Lowest level of an undecomino with free, repulsive and attractive walls

· · · A ·
· · B C ·
· D E F G
H I J K ·

In the union of these 11 unit squares, a particle has the energy ∫|∇ψ|² + ∮αψ², so that ∂ψ/∂n + αψ = 0 on the boundary. Here α = −1.5 along the top of G; α = 0.5 along the right of AC and the left of A; and α = 0 (free, or Neumann) on every other wall. Bound the lowest eigenvalue λ, in the continuum, and decide its sign. Which shared edges matter most to the lower bound?

Bounds are rounded outwards (lower ones down, upper ones up). Gaps and losses come from the printed numbers.

A constant ψ gives λ ≤ (0.5×3 − 1.5×1)/11 = 0. Along a straight run of squares, the energy per unit probability is at least the lowest level of an interval with the same length and end coefficients.

direction | runs | length | α at the ends | level ≥
along x | A | 1 | 0.5, 0.5 | 0.921
along x | BC | 2 | 0, 0.5 | 0.185
along x | DEFG, HIJK | 4 | 0, 0 | 0
along y | ACFK | 4 | 0, 0 | 0
along y | BEJ | 3 | 0, 0 | 0
along y | DI | 2 | 0, 0 | 0
along y | G | 1 | −1.5, 0 | −2.631
along y | H | 1 | 0, 0 | 0

No square's two runs are cheaper than G's, so slicing gives λ ≥ −2.631.

From above, try a piecewise bilinear ψ with these corner values:

 ·  ·  ·  0  1  ·
 ·  ·  1  1  1  ·
 ·  1  1  2  7 20
 0  0  1  2  5  7
 0  0  1  2  2  ·

Summed over A to K, ∫|∇ψ|² = (4 + 4 + 136 + 4 + 6 + 106 + 796 + 0 + 6 + 6 + 36)/6 = 184 and ∫ψ² = (22 + 58 + 334 + 22 + 84 + 628 + 3790 + 0 + 12 + 84 + 288)/36 = 887/6. The integral of ψ² is 589/3 where α = −1.5 and 61/3 where α = 0.5. So λ ≤ −602/887 ≤ −0.6786.

Hersch's method gives each shared edge its own number p, and adds p∫ψ² over that edge to the energy on one side and −p∫ψ² on the other, which changes nothing in total. Each square then separates into intervals with these Robin coefficients at their ends (α at walls), and λ is at least the lowest square's level. The table gives each interval's two coefficients and its ground state, with rounded constants and coordinates measured within the square, and adds up the exact levels, each rounded down.

square | x ends: ground state | y ends: ground state | level ≥
A | (0.5, 0.5): cos(0.960x − 0.48) | (−1.4, 0): cosh(1.54(1−y)) | 0.921 − 2.360 = −1.439
B | (0, −1): cosh(1.20x) | (0, 0): 1 | −1.440
C | (1, 0.5): cos(1.14x − 0.72) | (−1.6, 1.4): cosh(1.61(1−y) + 1.3) | 1.291 − 2.589 = −1.298
D | (0, −1.1): cosh(1.28x) | (0.2, 0): cos(0.433(1−y)) | −1.647 + 0.187 = −1.460
E | (1.1, −1.2): cosh(1.21x + 1.5) | (0, 0): 1 | −1.465
F | (1.2, −1.9): cosh(1.92x + 0.73) | (1.3, 1.6): cos(1.52y − 0.71) | −3.683 + 2.307 = −1.376
G | (1.9, 0): cos(1.06(1−x)) | (0, −1.5): cosh(1.62y) | 1.126 − 2.631 = −1.505
H | (0, −1): cosh(1.20x) | (0, 0): 1 | −1.440
I | (1, −1.1): cosh(1.11x + 1.5) | (0, −0.2): cosh(0.463y) | −1.239 − 0.215 = −1.454
J | (1.1, −1.2): cosh(1.21x + 1.5) | (0, 0): 1 | −1.465
K | (1.2, 0): cos(0.918(1−x)) | (0, −1.3): cosh(1.45y) | 0.842 − 2.106 = −1.264

Hence λ ≥ −1.505, set by G. Subdividing tightens this. Each row below uses the optimal p on its grid for the lower bound, and Rayleigh–Ritz with piecewise biquadratic functions for the upper one. The best trial state's kinetic energy is 2.20. Graded parts grow as 1:3:5:… from both ends.

parts per side | numbers p | functions | lower | upper | gap/kinetic energy | time
1 | 13 | 63 | −1.486 | −1.279 | 9.4% | 7 ms
2 equal | 70 | 213 | −1.435 | −1.325 | 5.0% | 20 ms
4 graded | 316 | 777 | −1.377 | −1.346 | 1.4% | 40 ms
8 graded | 1336 | 2961 | −1.3587 | −1.3510 | 0.35% | 0.1 s
16 graded | 5488 | 11553 | −1.3537 | −1.3516 | 0.095% | 0.6 s

The attraction pulls λ below zero, which the bilinear trial state is the first to prove.

The undivided squares give −1.486 with optimal p. Here one edge at a time is held at p = 0, a plain Neumann cut, and the others are re-optimized.

edge | size of its best p | λ ≥ | loss
F–G | 1.95 | −2.631 | 1.145
C–F | 1.67 | −1.613 | 0.127
F–K | 1.39 | −1.602 | 0.116
J–K | 1.22 | −1.504 | 0.018
E–F | 1.17 | −1.498 | 0.012
B–C | 1.05 | −1.497 | 0.011
A–C | 1.42 | −1.491 | 0.005
I–J | 1.14 | −1.488 | 0.002
D–E | 1.09 | −1.487 | 0.001
H–I | 1.02 | −1.486 | <0.001
B–E | 0.07 | −1.486 | <0.001
D–I | 0.16 | −1.486 | <0.001
E–J | 0.03 | −1.486 | <0.001